Is there a gap in a four-state chain with the moves 02 ↔ 32, 03 ↔ 13 and 31 ↔ 33?

Each site of an infinite chain has the states |0⟩, |1⟩, |2⟩, |3⟩, and H = Σhᵢ, where hᵢ acts on 2 consecutive sites as P₁ + P₂ + P₃ + P₄, with orthogonal projectors on
P₁: 2|02⟩ − 3|32⟩
P₂: |03⟩ − 3|13⟩
P₃: 2|31⟩ − |33⟩
P₄: |20⟩
Bound Δ, the infimum of the positive spectrum over all finite defects and domain walls between zero-energy states.

All bounds are rounded outwards (lower ones down, upper ones up). The percentage width comes from the printed bounds.

The moves conserve the count N(2). Up to period 3, the repeating patterns on which no term acts are 0, 1, 2, 01, 12, 001, 011, 112 and 122.

Upper bounds. H maps a finite defect in such patterns only to other shapes and positions of it, and any positive level among these is at least Δ. A search of thousands of defects for low levels gave these examples:
- …222 00 222…, …222 03 222…, …222 13 222… and …222 10 222… form a closed class, which stays in place. On it 130H = [[170,−60,0,0], [−60,233,−39,0], [0,−39,207,−60], [0,0,−60,40]]. Here the lowest level is at most 0.1531, a root of 130x³ − 520x² + 547x − 72.
- …222 303 000…, …222 313 000…, …222 333 000…, …222 331 000… and …222 311 000… form a closed class, which stays in place. On it 10H = [[1,−3,0,0,0], [−3,17,−4,0,0], [0,−4,4,−4,0], [0,0,−4,10,−4], [0,0,0,−4,8]]. Here there is 1 zero mode, and the next level is at most 0.1223, a root of 625x⁴ − 2500x³ + 3175x² − 1350x + 122.
- …222 3030 222… belongs to a closed class of 19 shapes, which stays in place. Here there is 1 zero mode, and the next level is at most 0.02251.

On 3 sites, h₁+h₂ splits the strings on which it acts into connected classes:
002 032 102 132: [[40,−60,0,0], [−60,103,0,−39], [0,0,40,−60], [0,−39,−60,207]]/130, characteristic polynomial x(x − 1)(13x² − 26x + 4), eigenvalues 0, (13 − 3√13)/13, 1, (13 + 3√13)/13
003 013 (and 7 more with this spectrum): [[1,−3], [−3,9]]/10, eigenvalues 0, 1
020 320: [[17,−6], [−6,22]]/13, eigenvalues 1, 2
031 033 131 133: [[9,−4,−3,0], [−4,3,0,−3], [−3,0,17,−4], [0,−3,−4,11]]/10, eigenvalues 0, 1 (×2), 2
120 (and 3 more with this spectrum): 1
202 232: [[17,−6], [−6,9]]/13, characteristic polynomial 13x² − 26x + 9, eigenvalues (13 − 2√13)/13, (13 + 2√13)/13
203 213: [[11,−3], [−3,9]]/10, characteristic polynomial 10x² − 20x + 9, eigenvalues (10 − √10)/10, (10 + √10)/10
302 312 332: [[20,0,−30], [0,52,−26], [−30,−26,58]]/65, characteristic polynomial x(65x² − 130x + 56), eigenvalues 0, (65 − 3√65)/65, (65 + 3√65)/65
303 311 313 331 333: [[1,0,−3,0,0], [0,8,0,−4,0], [−3,0,17,0,−4], [0,−4,0,10,−4], [0,0,−4,−4,4]]/10, characteristic polynomial x(625x⁴ − 2500x³ + 3175x² − 1350x + 122), eigenvalues 0, 0.122, 0.613, 1.39, 1.88

Lower bounds. Let εₘ be the least nonzero level of m consecutive terms with open ends. Terms more than 1 apart commute, so their products are ≥ 0, and ‖h‖ ≤ 1. Squaring the block and adding its translates, as Knabe did, then gives Δ ≥ (mεₘ − 1)/(m − 1), which no length below makes positive. More flexibly, a semidefinite program makes Σᵢⱼhᵢhⱼ/(m − |i − j|) − γΣhᵢ/m + Y⊗1 − 1⊗Y ≥ 0 on the block, where Y acts on the excited states of m − 1 terms, within each class of strings that they connect. Over all translates Y cancels and only distant products are missing, so H² ≥ γH and Δ ≥ γ.
m | largest matrix | εₘ ≥ | in the class of | unknowns in Y | γ | seconds
2 | 5 | 0.1222 | 303 | 4 | fails (≈ −0.38) | 0.02
3 | 12 | 0.0408 | 3031 | 46 | fails (≈ −0.024) | 0.06
4 | 29 | 0.0225 | 30302 | 371 | 0.0108 | 0.8
5 | 70 | 0.0225 | 030302 | 2679 | 0.0176 | 8

What mattered at m = 4. Each version of that inequality is limited by a worst block state (uncertified), whose products at distance 0, 1, … add up to about the best γ, in units of its energy. With Y = 0 it has 15, 42, 34, 9% of its energy on successive terms, whereas Y forces equal shares.
version | % of its energy in the leading parts of h | products by distance | γ
Y = 0 | P₃: 60, P₂: 40 | 1.000, −1.322, 0.052, 0.004 | none
no products beyond distance 1 | P₂: 49, P₃: 27, P₁: 24 | 1.000, −1.199 | none
full | P₃: 53, P₂: 42, P₁: 5 | 1.0000, −1.0625, 0.0718, 0.0016 | 0.0108

So 0.0176 ≤ Δ ≤ 0.02251, a width of 22% of the upper bound.